Do 6dσ and 6hγ cross in MgH¹²⁺?

An electron in ℝ³ has H = −½Δ − 12/r_A − 1/r_B in atomic units, with A and B fixed R apart. In ξ = (r_A+r_B)/R and η = (r_B−r_A)/R, the level 6dσ has axial angular momentum m = 0, 3 nodes in ξ and 2 nodes in η, and 6hγ has m = 4, no node in ξ and one node in η (the names are those of the united atom). Are their energies E(R) ever equal?

Bounds are rounded outwards (lower ones down, upper ones up). The column "apart by at least" and the percentage come from the printed bounds.

6dσ starts from charge 13's 6d as −169/72 − 0.1788R². 4sσ, 5pσ and 6dσ never cross, so at large R they end at −9/2 (n = 4 on A), −72/25 (n = 5 on A) and −2 (n = 6 on A), 6dσ with parabolic numbers n₁ = 3, n₂ = 2. There it is about −2 − 1/R + 3/(4R²).
6hγ starts from charge 13's 6h as −169/72 + 0.008754R². 5gγ and 6hγ never cross, so at large R they end at −72/25 (n = 5 on A) and −2 (n = 6 on A), 6hγ with parabolic numbers n₁ = 0, n₂ = 1. There it is about −2 − 1/R − 3/(4R²).
These series put 6dσ lower at small R and 6hγ lower at large R.

With E = −2p²/R², 2r_Ar_B(H−E) is the sum of X = −∂(ξ²−1)∂ + m²/(ξ²−1) + p²(ξ²−1) − 13Rξ on ξ > 1 and Y = −∂(1−η²)∂ + m²/(1−η²) + p²(1−η²) − 11Rη on |η| < 1. 6dσ pairs X's fourth eigenvalue α with Y's third β, and 6hγ the lowest with the second. As α + β grows with p and vanishes at the level, a level is above a trial energy exactly when its α + β > 0 there. On Laguerre and Legendre series, X and Y are diagonal plus a sum of squares. Dropping the squares beyond a cut gives exact floors under α and β, and zeroing the coefficients beyond it gives ceilings.
At R = 1 and p = 1.085, 6dσ has α ≤ −8.9 and β ≤ 8.8, so α + β ≤ −0.1; 6hγ has α ≥ −30.35 and β ≥ 30.58, so α + β ≥ 0.23. So 6dσ < −2(1.085/1)² < 6hγ.
At R = 1.7 and p = 1.825, 6dσ has α ≥ −10.12 and β ≥ 10.20, so α + β ≥ 0.08; 6hγ has α ≤ −31.84 and β ≤ 31.61, so α + β ≤ −0.23. So 6hγ < −2(1.825/1.7)² < 6dσ.
Hence they cross between 1 and 1.7. At 1.7, cuts at N Laguerre and L Legendre terms give:
N | L | 6hγ | 6dσ | apart by at least | time
5 | 4 | [−2.44, −2.31] | [−3.14, −1.93] | overlap | 7 ms
6 | 6 | [−2.32, −2.31] | [−2.40, −2.27] | overlap | 9 ms
6 | 8 | [−2.3197, −2.3196] | [−2.2994, −2.2979] | 0.0202 | 8 ms
6 | 10 | [−2.3197, −2.3196] | [−2.2982, −2.2981] | 0.0214 | 10 ms

Bisecting [1, 1.7], with cuts that enclose each level to 1/30 of their difference before rounding:
R | 6dσ | 6hγ | lower | N, L (each the larger of the two levels')
1.4 | [−2.3262, −2.3261] | [−2.3288, −2.3287] | 6hγ | 6, 9
1.2 | [−2.350, −2.349] | [−2.334, −2.333] | 6dσ | 7, 8
1.3 | [−2.3374, −2.3371] | [−2.3314, −2.3313] | 6dσ | 7, 8
1.35 | [−2.3316, −2.3315] | [−2.3301, −2.3300] | 6dσ | 7, 9
1.38 | [−2.32831, −2.32829] | [−2.32925, −2.32924] | 6hγ | 6, 9
1.36 | [−2.33048, −2.33046] | [−2.32978, −2.32977] | 6dσ | 7, 9
1.37 | [−2.32938, −2.32937] | [−2.32952, −2.32951] | 6hγ | 6, 10
1.365 | [−2.32993, −2.32992] | [−2.32965, −2.32964] | 6dσ | 7, 9
1.368 | [−2.329595, −2.329594] | [−2.329565, −2.329563] | 6dσ | 7, 10
A crossing lies in [1.368, 1.37], a range of 0.15%. The product RE falls as R grows, by the virial theorem, so the energy there is between 1.37×(−2.3294)/1.368 ≥ −2.3329 and 1.368×(−2.3295)/1.37 ≤ −2.3260, using long cuts for 6dσ's floor at 1.37 and its ceiling at 1.368.

There, uncertified, 6dσ has kinetic energy 2.18, ⟨ξ⟩ = 2.74 and ⟨η⟩ = 0.02 in its eigenfunctions of X and Y, and 6hγ has 2.29, 3.94 and 0.09, so the slopes differ by 0.11/1.37 ≈ 0.080.

Since RE falls, on a stretch [x, y] the difference 6dσ − 6hγ is at least (y × 6dσ's floor at y − x × 6hγ's ceiling at x)/y:
on [2.948, 3], (2.948×2.27 − 3×2.222)/3 ≥ 0.00865;
on [2.897, 2.948], (2.897×2.272 − 2.948×2.224)/2.948 ≥ 0.00869;
on [2.847, 2.897], (2.847×2.274 − 2.897×2.226)/2.897 ≥ 0.00875;
on [2.798, 2.847], (2.798×2.277 − 2.847×2.229)/2.847 ≥ 0.00881;
on [2.75, 2.798], (2.75×2.279 − 2.798×2.231)/2.798 ≥ 0.00890;
on [2.703, 2.75], (2.703×2.281 − 2.75×2.233)/2.75 ≥ 0.00901;
on [2.658, 2.703], (2.658×2.282 − 2.703×2.236)/2.703 ≥ 0.00800;
on [1.7, 1.702], (1.7×2.319 − 1.702×2.298)/1.702 ≥ 0.0182.
With 36 more such stretches, not shown, that excludes a crossing from 1.7 to 3.